Rydberg blockade on a 22-site patch of the honeycomb lattice, at detuning Δ = 1

22 atoms sit on a triangular grid of spacing 1 (dots are empty):
 .   1   .   .   .
   .   2   3   .   4
 5   6   .   7   8
   .   9  10   .   .
11  12   .   .   .
   .  13  14   .   .
15  16   .  17  18
   .  19  20   .  21
 .  22   .   .   .
A radius of 2.3 blockades 75 pairs. No such pair may be doubly excited. In units of half the Rabi frequency, H = −Σ σˣᵢ − Δk on the allowed configurations, where k counts excited atoms and Δ = 1. Bound the lowest energy E₀.

Bounds, including those on Hψ/ψ, ⟨k⟩ and the cliques' levels, are rounded outwards (lower ones down, upper ones up). Widths come from the printed bounds.

Keeping the blockade only inside the cliques {1,2,5,6}, {3,4,7,8}, {9,10,12,13,14}, {11}, {15,16,19,22}, {17,18,20,21} enlarges the space, which can only lower the energy. Each clique is then a superatom whose drive grows as √size, with lowest level −(1 + √(1 + 4×5))/2 > −2.792, −(1 + √(1 + 4×4))/2 > −2.562 and −(1 + √(1 + 4×1))/2 > −1.619, so E₀ ≥ −2.792 − 4×2.562 − 1.619 = −14.659.

Off-diagonal elements are ≤ 0, so E₀ ≥ min Hψ/ψ for any ψ > 0 (Barta). The N(k) configurations with k excitations leave at most F(k) atoms free to be excited. Take ψ = 0.67ᵏ. Then Hψ/ψ (last column) is lowest for an excited set that leaves the most free:
k | N | such a set | its free atoms | F | −k/0.67 − k − 0.67F ≥
0 | 1 | {} | {1…22} | 22 | −14.74
1 | 22 | {4} | {1,2,5,6,9…22} | 18 | −14.56
2 | 156 | {1,4} | {9…22} | 14 | −14.37
3 | 432 | {1,4,21} | {9…16,19,22} | 10 | −14.18
4 | 473 | {1,4,10,11} | {17…22} | 6 | −14
5 | 170 | {1,4,10,11,22} | {17,18,21} | 3 | −14.48
6 | 10 | {1,4,10,11,17,22} | {} | 0 | −14.96
So this ψ gives E₀ ≥ −14.96. From above, ψ = 0.65ᵏ weights the rows by N×0.4225ᵏ ≈ 1, 9.30, 27.8, 32.6, 15.1, 2.29, 0.0569. The unrounded weights give ⟨k⟩ ≥ 2.6639, so E₀ ≤ −(1 + 2/0.65)⟨k⟩ ≤ −10.86.

Now let ψ be any function of k. Barta gives E₀ ≥ −14.25 if every ratio r(k) = ψ(k+1)/ψ(k) has F(k)r(k) ≤ 14.25 − k − k/r(k−1). Rounding each down:
  r(0) = 14.25/22 → 0.6477
  r(1) = (14.25 − 1 − 1/0.6477)/18 → 0.6503
  r(2) = (14.25 − 2 − 2/0.6503)/14 → 0.6553
  r(3) = (14.25 − 3 − 3/0.6553)/10 → 0.6671
  r(4) = (14.25 − 4 − 4/0.6671)/6 → 0.7089
  r(5) = (14.25 − 5 − 5/0.7089)/3 → 0.7322
and finally 14.25 − 6 − 6/0.7322 ≈ 0.056 ≥ 0. This is a tridiagonal eigenproblem with squared off-diagonals (k+1)F(k) = 22, 36, 42, 40, 30, 18. Rayleigh's upper bound replaces F(k) by its mean (k+1)N(k+1)/N(k), giving 22, 2²×156/22 ≈ 28.4, 3²×432/156 ≈ 24.9, 4²×473/432 ≈ 17.5, 5²×170/473 ≈ 8.99, 6²×10/170 ≈ 2.12.

Or each excited atom brings its own factor:
atoms | neighbours | factor | true occupation ≈
4, 21 | 4: {3,7,8} | 0.79 | 0.39
1, 22 | 1: {2,3,5,6} | 0.97 | 0.44
8, 18 | 8: {3,4,7,10} | 0.79 | 0.15
5, 15 | 5: {1,2,6,9,11,12} | 0.53 | 0.06
2, 19 | 2: {1,3,5,6,7,9,10} | 0.58 | 0.09
7, 17 | 7: {2,3,4,6,8,9,10} | 0.51 | 0.06
11 | 11: {5,6,9,12,13,15,16} | 0.97 | 0.32
3, 20 | 3: {1,2,4,6…10} | 0.43 | 0.01
6, 16 | 6: {1,2,3,5,7,9,10,11,12} | 0.34 | 0.02
10, 14 | 10: {2,3,6,7,8,9,12,13,14} | 0.75 | 0.16
12 | 12: {5,6,9,10,11,13,14,15,16} | 0.37 | 0.06
9, 13 | 9: {2,3,5,6,7,10…14} | 0.46 | 0.05
Of the 1264 configurations, none is worse than the first of these three:
  {4,5,10,15,20} excited, none free: −5 − 1/0.79 − 2/0.53 − 1/0.75 − 1/0.43 ≥ −13.699
  {4,5,10,16,18} excited, none free: −5 − 2/0.79 − 1/0.53 − 1/0.75 − 1/0.34 ≥ −13.693
  {4,6,14,15,21} excited, none free: −5 − 2/0.79 − 1/0.34 − 1/0.75 − 1/0.53 ≥ −13.693
So E₀ ≥ −13.699, against −14.96 with one factor.

Barta's and Rayleigh's bounds, each optimized separately, with parameters counted after symmetry and widths relative to the 5.5799 that driving provably gains below −6:
  ψ(k), from the two tridiagonal eigenvalues (6 parameters): [−14.2468, −10.9421], 59%
  a factor per excited atom (12 parameters): [−13.6567, −11.4858], 39%
  × a function of k (17 parameters): [−12.7800, −11.5069], 23%
  × a factor per free atom (28 parameters, 0.2 s): [−11.9079, −11.5701], 6.1%
  × pair factors at distance 2 in the blockade graph (62 parameters, 0.6 s): [−11.7528, −11.5747], 3.2%
  eigenvector (all 1264 configurations): [−11.5800, −11.5799]

Eigenvectors also give E₀ ≥ −10.8122 at Δ = 0.75 and −12.4354 at 1.25. By concavity in Δ, the ground state's ⟨k⟩ lies between 4(11.5799 − 10.8122) = 3.0708 and 4(12.4354 − 11.5799) = 3.422.